A band-filling lower bound for the Hubbard model on the chain at n = 1/4

Spin-½ electrons move on an infinite one-dimensional lattice. The bonds are j–(j+1). Each site has two bonds.

  H = −Σ_bonds t T_ij + Σ_sites U d_i,

with T_ij = Σ_σ (c†_iσ c_jσ + h.c.), n_i = n_i↑ + n_i↓ and d_i = n_i↑ n_i↓. Here t = 1 and U = 2. There are n = 1/4 electrons per site, and e is the ground-state energy per site. How well does Pauli's principle for the Hubbard operators bound e?

Bounds are rounded outwards (lower ones down, upper ones up). Gaps come from the printed numbers.

All sites are equivalent, so a ground state averaged over lattice symmetries and spin rotations has ⟨n_iσ⟩ = 1/8. Split c_σ into ξ_σ = c_σ(1 − n_−σ) and η_σ = c_σ n_−σ. Their mean anticommutators are 7/8 and 1/8, with no cross term. On a site Σ_σ η†η = 2d and ξ†η = 0, so for any μ and λ, H − μN is a quadratic form in (ξ, η). Each level ε of the hopping matrix gives it the block [[ε − μ, ε − λ], [ε − λ, ε − μ + 1]]. Since 0 ≤ A†A ≤ {A, A†} for any sum A of these operators, the matching block of occupations lies between 0 and diag(7/8, 1/8). Its least energy f is the sum of the negative eigenvalues of that diagonal matrix times the form's block. They solve E² − τE + D = 0, with τ the product's trace and D its determinant. With both spins,
  e ≥ 0.25μ + 2 avg f(ε),
where avg is the mean over the levels.

The band is ε = −2 cos k. Let w sum the products of t over the walks of j steps from the origin to each site. By j:
    1: 1 on (−1), (1). Σw² = 2.
    2: 2 on (0); 1 on (−2), (2). Σw² = 6.
    3: 3 on (−1), (1); 1 on (−3), (3). Σw² = 20.
    4: 6 on (0); 4 on (−2), (2); 1 on (−4), (4). Σw² = 70.
    5: 10 on (−1), (1); 5 on (−3), (3); 1 on (−5), (5). Σw² = 252.
    6: 20 on (0); 15 on (−2), (2); 6 on (−4), (4); 1 on (−6), (6). Σw² = 924.
The moment M_j = avg ε^j is (−1)^j w at the start, and M_2j = Σw². So M_2 = 2, M_4 = 6, M_6 = 20 and M_8 = 70, and odd ones vanish.

A site's |t| add up to 2, so x = ε/2 lies in [−1, 1], and any polynomial p(x) ≤ f there gives a bound. It suffices that p ≤ 0, p ≤ τ and p² − τp + D ≥ 0, which exact root isolation confirms. The mean of x^j is M_j/2^j.
  μ = −2, λ = −2: τ = ε + 2.125, D = 0.109375ε + 0.21875, p = −0.001, and −0.5 + 2(−0.001) gives e ≥ −0.5020.
For this choice, no root is negative for any |ε| ≤ 2, so f vanishes throughout.

Upper bounds come from trial states. Uncorrelated sites, filled at random so as to minimize just the on-site terms, have energy 0. A Hartree–Fock state with no appreciable local spins and about equal densities on all sites gives e ≤ −0.4559. Matrix-product states of bond dimension 16, 40 and 100 give e ≤ −0.4684, −0.4689 and −0.4690. A gap is the distance from a lower bound to −0.4690, relative to the energy 0.4690 gained over the uncorrelated sites.

Higher degrees use longer walks:
highest degree allowed | μ | λ | lower bound | gap | seconds
2 | −2 | −2 | −0.5020 | 7.0% | 0.2
4 | −2 | −2 | −0.5020 | 7.0% | 0.1
6 | −2 | −2 | −0.5020 | 7.0% | 0.1
8 | −1.8 | −1.96 | −0.4904 | 4.6% | 0.2
12 | −1.85 | −1.95 | −0.4875 | 3.9% | 0.2
16 | −1.81 | −1.94 | −0.4858 | 3.6% | 0.3
24 | −1.82 | −1.93 | −0.4849 | 3.4% | 0.4

Bounding the two parts of H separately gives −0.4885 for the free band (at degree 24) and 0 for the on-site term, a gap of 4.2%. With λ = μ, so that no multiple of ξ†η = 0 is added to H − μ Σ c†c, degree 24 gives −0.4866 in place of −0.4849.

Anderson's bound instead spreads one cell of H − μN over equivalent terms of an operator h on the sites 0 1 2 3 4 5, numbered from 1, and takes its lowest level over all particle numbers. The best weights, at μ = −1.78, round to
  h = −0.25(T_12 + T_56)/2 − 0.47(T_23 + T_45)/2 − 0.28 T_34 + 0.21(d_1 + d_6)/2 + 0.72(d_2 + d_5)/2 + 1.07(d_3 + d_4)/2 + 0.21(n_1 + n_6)/2 + 0.64(n_2 + n_5)/2 + 0.93(n_3 + n_4)/2.
With 0, 1, 2, … electrons the lowest levels are about 0.000, −0.038, −0.039, 0.02, 0.11, 0.31, 0.54, 0.94, 1.39, 2.16, 2.99, 4.20, 5.56. The proved minimum gives e ≥ −0.0389 − 1.78 × 0.25 = −0.4839. A separate certificate, not shown, has less rounded coefficients, and its own minimum over all particle numbers gives −0.4833.
Below, U varies, and new upper bounds are from mean-field states.
U | separate parts | degree 24 | cluster | upper bound
0.5 | −0.4885 | −0.4852 | −0.4940 | −0.4794
1 | −0.4885 | −0.4850 | −0.4895 | −0.4716
2 | −0.4885 | −0.4849 | −0.4833 | −0.4690
4 | −0.4885 | −0.4847 | −0.4766 | −0.4501
8 | −0.4885 | −0.4846 | −0.4713 | −0.4501
The cluster beats the degree-24 bound at U = 2, 4 and 8.

Result: −0.4833 ≤ e ≤ −0.4690, a gap of 3.0%. The lower bound comes from the separate certificate for the cluster. The best mean-field energy found, −0.4559, is too high by 0.0131 to 0.0274.